Hydrogen in a lens-shaped cavity

Hard paraboloids keep an electron to r + z < 6 and r − z < 8, with H = −½∇² − 1/r, in atomic units. Enclose E, the lowest level with L_z = 2, in the 3D continuum.

Bounds are rounded outwards (lower ones down, upper ones up), as are the least and greatest ratios before they are added. Gaps come from the printed numbers.

The cavity runs from z = −4 to 3, so the free atom gives E ≥ −1/18. The ball of radius 3 about the nucleus fits inside, so a local-energy bound in it gives E ≤ 1.293. The ball of radius 7 contains the cavity, so a local-energy bound in it gives E ≥ 0.09658.

With ξ = r + z, η = r − z and ψ = (x + iy)² f(ξ)g(η), r(H − ε)ψ/ψ = α(ξ) + β(η) − 1, where
  αf = −ξf″ − 3f′ − ½εξf,
  βg = −ηg″ − 3g′ − ½εηg.
For positive f and g that vanish at the wall, min α + min β ≥ 1 proves E ≥ ε, and max α + max β ≤ 1 proves E ≤ ε, since (H − ε)ψ/ψ then has one sign (Barta). Put ξ = 6t in f and η = 8t in g, with derivatives in t from now on. When a quotient's numerator and denominator are expanded in t^j(1 − t)^(n − j), it is a weighted mean of the ratios of their coefficients.

At ε = 0.29:
  αf = −(1/6)t f″ − 0.5f′ − 0.87t f, and a finite α needs f″(1) = −3f′(1),
  f = (1 − t)(25 − 11t − 8t² + 4t³) = 25 − 36t + 3t² + 12t³ − 4t⁴,
  α = (18 − 7.75t − 6.43t² + 6.96t³ − 3.48t⁴)/(25 − 11t − 8t² + 4t³),
  with ratios 18/25 ≈ 0.7200, 64.25/89 ≈ 0.7219, 78.32/109 ≈ 0.7185, 42.85/55 ≈ 0.7791, 7.3/10 ≈ 0.7300.
  βg = −0.125t g″ − 0.375g′ − 1.16t g, and a finite β needs g″(1) = −3g′(1),
  g = (1 − t)(15 + 3t − 15t² + 5t³) = 15 − 12t − 18t² + 20t³ − 5t⁴,
  β = (4.5 + 5.1t − 18.48t² + 17.4t³ − 5.8t⁴)/(15 + 3t − 15t² + 5t³),
  with ratios 4.5/15 ≈ 0.3000, 23.1/63 ≈ 0.3667, 23.82/84 ≈ 0.2836, 13.74/44 ≈ 0.3123, 2.72/8 ≈ 0.3400.
Since 0.718 + 0.283 > 1, E ≥ 0.29.

At ε = 0.32:
  αf = −(1/6)t f″ − 0.5f′ − 0.96t f,
  f = (1 − t)(5 − 2t − 2t² + t³) = 5 − 7t + 3t³ − t⁴,
  α = (3.5 − 1.3t − 2.08t² + 1.92t³ − 0.96t⁴)/(5 − 2t − 2t² + t³),
  with ratios 3.5/5 ≈ 0.7000, 12.7/18 ≈ 0.7056, 15.02/22 ≈ 0.6827, 7.86/11 ≈ 0.7145, 1.08/2 ≈ 0.5400.
  βg = −0.125t g″ − 0.375g′ − 1.28t g,
  g = (1 − t)(7 + 2t − 5t² − 3t³ + 4t⁴ − t⁵) = 7 − 5t − 7t² + 2t³ + 7t⁴ − 5t⁵ + t⁶,
  β = (1.875 − 0.085t + 2.565t² − 9.475t³ + 9.84t⁴ − 5.12t⁵ + 1.28t⁶)/(7 + 2t − 5t² − 3t³ + 4t⁴ − t⁵),
  with ratios 1.875/7 ≈ 0.2679, 11.165/44 ≈ 0.2538, 30.265/110 ≈ 0.2751, 37.435/137 ≈ 0.2732, 24.08/90 ≈ 0.2676, 7.22/30 ≈ 0.2407, 0.88/4 ≈ 0.2200.
Since 0.715 + 0.276 < 1, E ≤ 0.32.

Polynomials fitted to flatten α and β do better, and are checked exactly. Numerical solutions guide the fits and each ε. The ranges are taken at ε ≈ E, and gaps are relative to the rise 0.361 above the free level. Degree 2 gave no enclosure.
degree | range of α | range of β | lower | upper | relative gap | seconds
3 | 0.21 | 0.29 | 0.27 | 0.62 | 0.97 | 0.2
4 | 0.017 | 0.028 | 0.298 | 0.315 | 0.047 | 0.1
6 | 2.1e-4 | 5.7e-4 | 0.30570 | 0.30596 | 7.2e-4 | 0.09
8 | 1.4e-6 | 5.1e-6 | 0.3058277 | 0.3058299 | 6.1e-6 | 0.1
11 | 2.2e-10 | 5.2e-9 | 0.3058287852 | 0.3058287870 | 5.0e-9 | 0.1
α and β approach the separation constants 0.7094 and 0.2906 (uncertified).

Varying the limit on r + z:
limit on r + z | lower | upper
4.2 | 0.516134 | 0.516135
5.4 | 0.359500 | 0.359501
6 | 0.305828 | 0.305829
8.4 | 0.174559 | 0.174560